The order of the low levels of He₃H⁵⁺ (centred triangle, R = 1.25 bohr)

Two electrons move in the continuum around fixed nuclei: He(2), He(3) and H form an equilateral triangle, at a distance R from He(1) at its centre, where R = 1.25. In atomic units Ĥ = h₁ + h₂ + 1/r₁₂, with h = −∇²/2 − 2/r_He(1) − 2/r_He(2) − 2/r_He(3) − 1/r_H. Energies omit the nuclear repulsion, 2/1.25 + 2·4/1.25 + 2·2/2.165 + 4/2.165 ≈ 11.695. The point group is C2v, with He(1) at (0, 0, 0.18), He(2) at (0, 1.08, −0.45), He(3) at (0, −1.08, −0.45) and H at (0, 0, 1.43). Levels are numbered 1¹A₁, 2¹A₁, … in each sector. How much of their order can be proved?

Bounds are rounded outwards (lower ones down, upper ones up). Gaps come from the printed numbers.

The states of h below −1.97 are counted by the eigenvalues above 1 of its Birman–Schwinger kernel. Expanding that in 1540 Sturmians, with a bound on the rest, shows that eigenvalue number 13 is at most 0.956, so there are only 12: 6×a₁ + 3×b₂ + 2×b₁ + a₂. Gaussian orbitals |i⟩ approximate those, and 2×b₁ + 4×a₁ + 2×b₂ + a₂ more allow for correlation. Bounds on their residuals prove h ≥ Σ eᵢ|i⟩⟨i| − 1.97(1 − P), where P projects on all 21. These are the main ones used below, with their radius about the centre of charge, their mean inverse distance from each kind of centre (which shows where they sit) and their e:

orbital | √⟨r²⟩ | ⟨1/r_He(1)⟩ | ⟨1/r_He(2)⟩ | ⟨1/r_H⟩ | e
1a₁ | 0.853 | 1.91 | 0.94 | 0.71 | −6.109
1b₂ | 1.30 | 0.86 | 1.34 | 0.49 | −4.838
2a₁ | 1.31 | 1.18 | 1.09 | 0.73 | −4.286
3a₁ | 1.59 | 1.00 | 0.67 | 1.01 | −3.340
1b₁ | 1.4 | 0.88 | 0.66 | 0.57 | −3.305
4a₁ | 1.8 | 0.68 | 0.67 | 0.61 | −2.724
2b₂ | 1.8 | 0.72 | 0.66 | 0.66 | −2.643

Without repulsion a configuration has its bare energy, the sum of its e. A state with an electron outside P is only known to lie above −6.109 − 1.97 = −8.079, a ceiling on every bound from these orbitals. Bazley's projection restores part of the repulsion: by Cauchy–Schwarz, 1/r₁₂ is at least the operator that is (Q r₁₂ Q)⁻¹ on a set Q of configurations and 0 elsewhere, so that replacement lowers every level. Here Q holds all 441 products, and the true Ĥ in the same space gives upper bounds (15 s). Each gap is relative to the level's distance below the one-electron ion at −6.108.

level | leading configuration (uncertified) | its bare energy | lower | upper | gap
1¹A₁ | (1a₁)² 96% | −6.109 − 6.109 = −12.218 | −11.168 | −11.106 | 1.2%
1³B₂ | 1a₁ 1b₂ 99% | −6.109 − 4.838 = −10.947 | −10.294 | −10.279 | 0.36%
1¹B₂ | 1a₁ 1b₂ 96% | −6.109 − 4.838 = −10.947 | −10.031 | −9.965 | 1.7%
1³A₁ | 1a₁ 2a₁ 99% | −6.109 − 4.286 = −10.395 | −9.704 | −9.686 | 0.50%
2¹A₁ | 1a₁ 2a₁ 84% | −6.109 − 4.286 = −10.395 | −9.498 | −9.435 | 1.9%
3¹A₁ | (1b₂)² 64% | −4.838 − 4.838 = −9.676 | −8.866 | −8.798 | 2.5%
2³A₁ | 1a₁ 3a₁ 98% | −6.109 − 3.340 = −9.449 | −8.816 | −8.793 | 0.86%
1³B₁ | 1a₁ 1b₁ 99% | −6.109 − 3.305 = −9.414 | −8.753 | −8.731 | 0.84%
1¹B₁ | 1a₁ 1b₁ 97% | −6.109 − 3.305 = −9.414 | −8.646 | −8.595 | 2.1%
4¹A₁ | 1a₁ 3a₁ 72% | −6.109 − 3.340 = −9.449 | −8.642 | −8.541 | 4.2%
2³B₂ | 1b₂ 2a₁ 99% | −4.838 − 4.286 = −9.124 | −8.562 | −8.547 | 0.62%
2¹B₂ | 1b₂ 2a₁ 51% | −4.838 − 4.286 = −9.124 | −8.296 | −8.244 | 2.4%
3³A₁ | 1a₁ 4a₁ 98% | −6.109 − 2.724 = −8.833 | −8.261 | −8.233 | 1.3%
5¹A₁ | 1a₁ 4a₁ 94% | −6.109 − 2.724 = −8.833 | −8.225 | −8.172 | 2.6%
3³B₂ | 1a₁ 2b₂ 98% | −6.109 − 2.643 = −8.752 | −8.170 | −8.135 | 1.7%

The same calculation puts every other level at −8.079 or above, so exactly 8·1 + 7·3 = 29 states lie lower, counting each level's spin and spatial degeneracy. The proved order is 1¹A₁ < 1³B₂ < 1¹B₂ < 1³A₁ < 2¹A₁ < {3¹A₁, 2³A₁} < 1³B₁ < {1¹B₁, 4¹A₁, 2³B₂} < {2¹B₂, 3³A₁} < 5¹A₁ < 3³B₂, with chains of overlapping enclosures in braces. Within braces, 1¹B₁ lies below 2³B₂. Repulsion puts 1³B₁ below 4¹A₁, although 1a₁ 1b₁ starts 0.035 above 1a₁ 3a₁.

Separate Temple–Lehmann bounds with correlated Gaussians narrow 1¹A₁ to [−11.1124319, −11.1123910], 1³B₂ to [−10.2811337, −10.2811000] and 1¹B₂ to [−9.9744796, −9.9744253].

Where one configuration makes up at least half of both a triplet and a singlet of the same symmetry, the best of these enclosures test Hund's rule. The means are those of the pure configuration in each spin:

configuration | levels | ⟨r₁₂⟩ | ⟨1/r₁₂⟩ | singlet − triplet | lower level
1a₁ 1b₂ | 1³B₂, 1¹B₂ | 1.66, 1.22 | 0.685, 1.06 | [0.3066204, 0.3067084] | triplet
1a₁ 2a₁ | 1³A₁, 2¹A₁ | 1.57, 1.30 | 0.725, 1.10 | [0.188, 0.269] | triplet
1a₁ 3a₁ | 2³A₁, 4¹A₁ | 1.71, 1.59 | 0.676, 0.900 | [0.151, 0.275] | triplet
1a₁ 1b₁ | 1³B₁, 1¹B₁ | 1.65, 1.45 | 0.707, 0.889 | [0.085, 0.158] | triplet
1b₂ 2a₁ | 2³B₂, 2¹B₂ | 1.98, 1.33 | 0.583, 1.09 | [0.251, 0.318] | triplet
1a₁ 4a₁ | 3³A₁, 5¹A₁ | 1.88, 1.84 | 0.615, 0.691 | [0.008, 0.089] | triplet